Bound states of a network with three attractive vertices and one lead

The wires are AB, AC, AF, BH, BI, DE, DF, EF, EG, EH of length 1; CD, GI of length 2. A half-infinite lead starts at F. A continuous ψ has the energy ∫ψ′² + Σαψ(vertex)², with α = −2 at G, H and I; α = 0 at A, B, D and F; α = 1 at C and E. Count the levels λ = −κ² below the continuum, and bound them.

Bounds on λ and κ are rounded outwards (lower ones down, upper ones up), and for the supersolution κ coth κℓ is rounded down and κ/sinh κℓ up. Percentages and factors come from the printed bounds, and are rounded up.

For given vertex values, named after the vertices, the least energy is approached with ψ linear on the wires and nearly constant on the leads:

3A² + 3B² + 5C²/2 + 5D²/2 + 5E² + 3F² − G²/2 − I²/2 − 2AB − 2AC − 2AF − 2BH − 2BI − CD − 2DE − 2DF − 2EF − 2EG − 2EH − GI
= (5/2)(C − 2A/5 − D/5)² − (1/2)(G + 2E + I)² + (13/5)(A − 5B/13 − D/13 − 5F/13)² + (31/13)(D − B/31 − 13E/31 − 14F/31)² + (66/31)(F − 13B/66 − 15E/22)² + (167/66)(B − 21E/167 − 66H/167 − 66I/167)² + (927/167)(E − 188H/927 + 146I/927)² − (578/927)(H + 101I/289)² − (132/289)I².

With three negative squares, there are exactly three negative levels.

Cutting every wire at its midpoint lowers all levels, and forcing ψ = 0 at a vertex's neighbours raises the lowest. Either way, each attractive vertex is left at the centre of a star, whose κ solves one equation.

vertex | cut star | pinned star
G, I | κ[tanh(κ/2) + tanh(κ)] = 2, κ ≤ 1.362 | κ[coth(κ) + coth(2κ)] = 2, κ ≥ 0.742
H | κ[2 tanh(κ/2)] = 2, κ ≤ 1.544 | unbound: Σ1/ℓ = 2 ≥ 2

So −2.39 ≤ λ₁ ≤ −0.550.

For given vertex values, the least energy plus κ²∫ψ² is a quadratic form. Its matrix Q has the diagonal α + κ×(leads) + Σκ coth κℓ and the off-diagonals −κ/sinh κℓ. At κ = 1.1, (κ coth κℓ, κ/sinh κℓ) is (1.374, 0.824) for ℓ = 1; (1.127, 0.247) for ℓ = 2. Rounded down and applied to (5, 17, 2, 3, 10, 3, 42, 30, 50), Q gives

A: 4.122×5 − 0.824×(17 + 2 + 3) = 2.482
B: 4.122×17 − 0.824×(5 + 30 + 50) = 0.034
C: 3.501×2 − 0.824×5 − 0.247×3 = 2.141
D: 3.875×3 − 0.247×2 − 0.824×(10 + 3) = 0.419
E: 6.496×10 − 0.824×(3 + 3 + 42 + 30) = 0.688
F: 5.222×3 − 0.824×(5 + 3 + 10) = 0.834
G: 0.501×42 − 0.824×10 − 0.247×50 = 0.452
H: 0.748×30 − 0.824×(17 + 10) = 0.192
I: 0.501×50 − 0.824×17 − 0.247×42 = 0.668

Such a positive vector with no negative row (a supersolution) makes Q positive semidefinite, so λ₁ ≥ −1.21. In general Q has one negative pivot for each level below −κ². Take the pivots from A to I.

At κ = 1.093 they are 4.11, 3.94, 3.32, 3.84, 6.30, 4.68, 0.379, 0.418, 0.0039, and at 1.092 the negative one is I's −0.00047, so −1.1947 ≤ λ₁ ≤ −1.1924.
At κ = 0.697 they are 3.47, 3.23, 2.68, 3.05, 5.35, 3.30, −0.227, 0.0015, 0.037, and at 0.696 the negative ones are G's −0.23 and H's −0.00037, so −0.4859 ≤ λ₂ ≤ −0.4844.
At κ = 0.576 they are 3.32, 3.06, 2.52, 2.86, 5.12, 2.91, −0.382, −0.187, 0.0014, and at 0.575 the negative ones are G's −0.38, H's −0.19 and I's −0.00033, so −0.3318 ≤ λ₃ ≤ −0.3306.

Against those upper bounds, κ² of the deepest cut stars overstates the binding energies by at most 100%, a factor of 3.9 and a factor of 5.7, and the supersolution, with κ set just above the numerical ground state's, overstates the first by at most 1.5%.